Is the CCSD density matrix that of any state? HSC⁻ with C–S at 3.1 Å, (10e, 8o)

The model geometry is Cs, with these bond lengths in Å: C–S 1.57; S–H 1.86. Angle: H–S–C 122°. From there C–S is set to 3.1 Å, the pieces moving rigidly. H is the Coulomb Hamiltonian of 10 electrons in the 8 natural orbitals of a ¹A′ CASSCF/cc-pVDZ solution, with 7 inner orbitals (6 a′, 1 a″) kept full. This finite model is defined by its integrals in double precision, and its lower bounds say nothing about the continuum.

Orbitals (Cs labels; main atomic weights):
1 (a″): S 3pπ
2 (a′): on S; S 3p 87%
3 (a′): C 2s
4 (a′): σ(S–H); H 1s 51%, S 3p 48%
5 (a′): C 2p
6 (a″): C 2pπ
7 (a′): σ*(S–H); S 3p 51%, H 1s 46%
8 (a′): C 2p

The determinant Φ with occupations |22222000⟩ lies at −435.6657 hartree. E is H's lowest singlet eigenvalue, in millihartree (mEh) from there, and −E will be called the correlation energy. Which positivity conditions do the CCSD moments break, and does that take the CCSD energy below E?

Energy bounds are rounded outwards (lower ones down, upper ones up), and the Hartree–Fock, MP2, CCSD and CCSD(T) energies towards E. The bounds' gaps, and the percentages that follow, come from the printed numbers.

⟨H⟩ is linear in the one- and two-electron density matrices (the moments), so its minimum under conditions that every state obeys is a lower bound, here certified in interval arithmetic. The minimizing moments are called the optimum. With annihilators a, occupations n = a†a and their total N, ⟨B†B⟩ ≥ 0 for any linear combination B of monomials aa (D), a†a† (Q) or a†a (G). For aaa (T1) or a†aa (T2), the three-electron terms cancel in ⟨B†B + BB†⟩ ≥ 0. The moments are spin-invariant, and obey the sum rules ⟨X(N − 10)⟩ = ⟨XS_z⟩ = 0 for X = 1 or a†a.

Full CI (616 ¹A′ functions) gives a state Ψ with the leading weights |22222000⟩ 0.544, |22220200⟩ 0.381, |22202020⟩ 0.029, |22200220⟩ 0.020, |22022002⟩ 0.0096, |22020202⟩ 0.0077. Another singlet lies at most about 0.16 mEh higher, so an optimum may resemble a mixture of states more than Ψ. Ψ proves E ≤ −79.627 and is numerically exact, so a lower bound's gap to that is its own slack. MP2, CCSD (iterated from the CISD amplitudes) and CCSD(T) are floating-point values for the same H, on the restricted Hartree–Fock solution that Φ relaxes to. Its HOMO–LUMO gap is 0.36 hartree. In mEh from Φ, it lies at −0.350, MP2 at −39.538, CCSD at −78.869 and CCSD(T) at −79.131.

The CCSD moments are symmetrized matrix elements between its left (Λ) and right states. They obey the sum rules and give its energy, but since the two states differ, squares need not be positive. Like the optima, they are uncertified. In this selection, n with no arrow counts both spins.
rounded mean of | Ψ | CCSD | DQG+T1+T2 | DQG
n₁ | 1.998 | 1.999 | 1.981 | 1.923
n₂ | 1.995 | 1.996 | 1.986 | 1.938
n₃ | 1.961 | 1.963 | 1.961 | 1.951
n₄ | 1.897 | 1.898 | 1.894 | 1.885
n₅ | 1.175 | 1.030 | 1.219 | 1.370
n₆ | 0.824 | 0.974 | 0.789 | 0.662
n₇ | 0.107 | 0.105 | 0.118 | 0.176
n₈ | 0.043 | 0.035 | 0.052 | 0.095
a†₆↑a†₆↓a₅↓a₅↑ | −0.491 | −0.509 | −0.471 | −0.413
a†₇↑a†₇↓a₄↓a₄↑ | −0.218 | −0.218 | −0.215 | −0.213
a†₈↑a†₈↓a₃↓a₃↑ | −0.134 | −0.134 | −0.132 | −0.133

An eigenvalue is the least value of a condition's mean square over B with coefficients of norm 1. For the CCSD moments:
condition | eigenvalue | its operator B
D | −0.018 | 0.67 a₈↓a₈↑ − 0.54 a₅↓a₅↑ − 0.49 a₆↓a₆↑ + …
Q | −0.012 | 0.68 a†₅↑a†₅↓ + 0.67 a†₆↑a†₆↓ − 0.29 a†₃↑a†₃↓ + …
G | −0.0098 | 0.70 a†₅↑a₈↑ + 0.70 a†₅↓a₈↓ + …
T1 | −0.019 | 0.70 a₈↓a₈↑a₃↑ − 0.53 a₅↓a₅↑a₃↑ − 0.46 a₆↓a₆↑a₃↑ + …
T2 | −0.040 | 0.58 a†₆↓a₅↓a₅↑ − 0.40 n₅↑a₆↑ − 0.40 n₅↓a₆↑ + 0.37 n₆↓a₆↑ + 0.22 n₈↓a₆↑ + …

CCSD violates D, for example on orbitals 5 [C 2p] and 6 [C 2pπ]. Take B₁ = a₅↓a₅↑ and B₂ = a₆↓a₆↑.
rounded mean of | Ψ | CCSD
B₁†B₁ = n₅↑n₅↓ | 0.586 | 0.515
B₂†B₂ = n₆↑n₆↓ | 0.412 | 0.487
B₁†B₂ = a†₅↑a†₅↓a₆↓a₆↑ | −0.491 | −0.509
In the last column the cross term's size exceeds the Cauchy–Schwarz limit √(0.515×0.487) = 0.501. For B = B₁ + B₂, ⟨B†B⟩ = 0.515 + 0.487 − 2×0.509 = −0.016, against 0.016 in Ψ.

CCSD violates Q, for example on orbitals 5 [C 2p] and 6 [C 2pπ]. Take B₁ = a†₆↑a†₆↓ and B₂ = a†₅↑a†₅↓.
rounded mean of | Ψ | CCSD
B₁†B₁ = (1−n₆↑)(1−n₆↓) = 1 − n₆↑ − n₆↓ + n₆↑n₆↓ | 0.587 | 0.513
B₂†B₂ = (1−n₅↑)(1−n₅↓) = 1 − n₅↑ − n₅↓ + n₅↑n₅↓ | 0.412 | 0.484
B₁†B₂ = a₆↓a₆↑a†₅↑a†₅↓ = a†₅↑a†₅↓a₆↓a₆↑ | −0.491 | −0.509
In the last column the cross term's size exceeds the Cauchy–Schwarz limit √(0.513×0.484) = 0.498. For B = B₁ + B₂, ⟨B†B⟩ = 0.513 + 0.484 − 2×0.509 = −0.021, against 0.017 in Ψ.

CCSD violates G, for example on orbitals 5, 8 [C 2p]. Take B₁ = a†₈↑a₅↓ and B₂ = a†₅↑a₈↓.
rounded mean of | Ψ | CCSD
B₁†B₁ = n₅↓(1−n₈↑) = n₅↓ − n₅↓n₈↑ | 0.576 | 0.495
B₂†B₂ = (1−n₅↑)n₈↓ = n₈↓ − n₅↑n₈↓ | 0.010 | −0.003
B₁†B₂ = a†₅↓a₈↑a†₅↑a₈↓ = −a†₅↑a†₅↓a₈↓a₈↑ | 0.015 | −0.059
The last column's −0.003 for B₂ is already impossible, and the cross term makes it worse. For B = B₁ + 5B₂, ⟨B†B⟩ = 0.495 − 25×0.003 − 10×0.059 = −0.170, against 0.976 in Ψ.

CCSD violates T1, for example on orbitals 5 [C 2p], 6 [C 2pπ] and 7 [σ*(S–H)]. Take B₁ = a₇↑a₅↓a₅↑ and B₂ = a₇↑a₆↓a₆↑ (braces are anticommutators).
rounded mean of | Ψ | CCSD
{B₁†, B₁} = n₅↑n₅↓n₇↑ + (1−n₅↑)(1−n₅↓)(1−n₇↑) = 1 − n₅↑ − n₅↓ − n₇↑ + n₅↑n₅↓ + n₅↑n₇↑ + n₅↓n₇↑ | 0.421 | 0.536
{B₂†, B₂} = n₆↑n₆↓n₇↑ + (1−n₆↑)(1−n₆↓)(1−n₇↑) | 0.578 | 0.461
{B₁†, B₂} = [n₇↑ + (1−n₇↑)]a†₅↑a†₅↓a₆↓a₆↑ = a†₅↑a†₅↓a₆↓a₆↑ | −0.491 | −0.509
In the last column the cross term's size exceeds the Cauchy–Schwarz limit √(0.536×0.461) = 0.497. For B = B₁ + B₂, ⟨B†B + BB†⟩ = 0.536 + 0.461 − 2×0.509 = −0.021, against 0.017 in Ψ.

CCSD violates T2, for example on orbitals 4 [σ(S–H)], 5 [C 2p] and 6 [C 2pπ]. Take B₁ = a†₄↓a₅↓a₅↑ and B₂ = a†₄↓a₆↓a₆↑.
rounded mean of | Ψ | CCSD
{B₁†, B₁} = (1−n₄↓)n₅↑n₅↓ + n₄↓(1−n₅↑)(1−n₅↓) = n₄↓ − n₄↓n₅↑ − n₄↓n₅↓ + n₅↑n₅↓ | 0.420 | 0.535
{B₂†, B₂} = (1−n₄↓)n₆↑n₆↓ + n₄↓(1−n₆↑)(1−n₆↓) | 0.579 | 0.462
{B₁†, B₂} = [(1−n₄↓) + n₄↓]a†₅↑a†₅↓a₆↓a₆↑ = a†₅↑a†₅↓a₆↓a₆↑ | −0.491 | −0.509
In the last column the cross term's size exceeds the Cauchy–Schwarz limit √(0.535×0.462) = 0.497. For B = B₁ + B₂, ⟨B†B + BB†⟩ = 0.535 + 0.462 − 2×0.509 = −0.021, against 0.017 in Ψ.

The lower bounds L are:
conditions | L | gap over −E | seconds
DQ | −1343.174 | 1587% | 0.5
DQG | −88.226 | 11% | 0.8
DQG+T1 | −86.752 | 8.9% | 1.3
DQG+T1+T2 | −80.290 | 0.83% | 8.9
Each comes with an identity ⟨H⟩ − L = a sum of squares, which holds for any moments that obey the sum rules. Split by condition, the certificates found give, in mEh:
certificate | moments | D | Q | G | T1 | T2 | rounding | ⟨H⟩ − L
DQ | Ψ | 16.463 | 1247.084 | – | – | – | 0.000 | 1263.547
DQ | CCSD | 15.733 | 1248.572 | – | – | – | 0.000 | 1264.305
DQG | Ψ | 0.292 | 2.180 | 6.126 | – | – | 0.001 | 8.599
DQG | CCSD | 0.377 | 2.706 | 6.275 | – | – | −0.001 | 9.357
DQG+T1 | Ψ | 0.000 | 1.164 | 4.590 | 1.370 | – | 0.001 | 7.125
DQG+T1 | CCSD | 0.000 | 1.557 | 4.685 | 1.640 | – | 0.001 | 7.883
DQG+T1+T2 | Ψ | 0.003 | 0.068 | 0.080 | 0.008 | 0.503 | 0.001 | 0.663
DQG+T1+T2 | CCSD | 0.010 | 0.310 | 0.127 | 0.031 | 0.944 | −0.001 | 1.421

CCSD is at least 0.758 mEh above E (about 0.95% of −E), although no state has its moments. CCSD(T) is at least 0.496 mEh above E (about 0.62% of −E). MP2 is at least 40.089 mEh above E (about 50% of −E).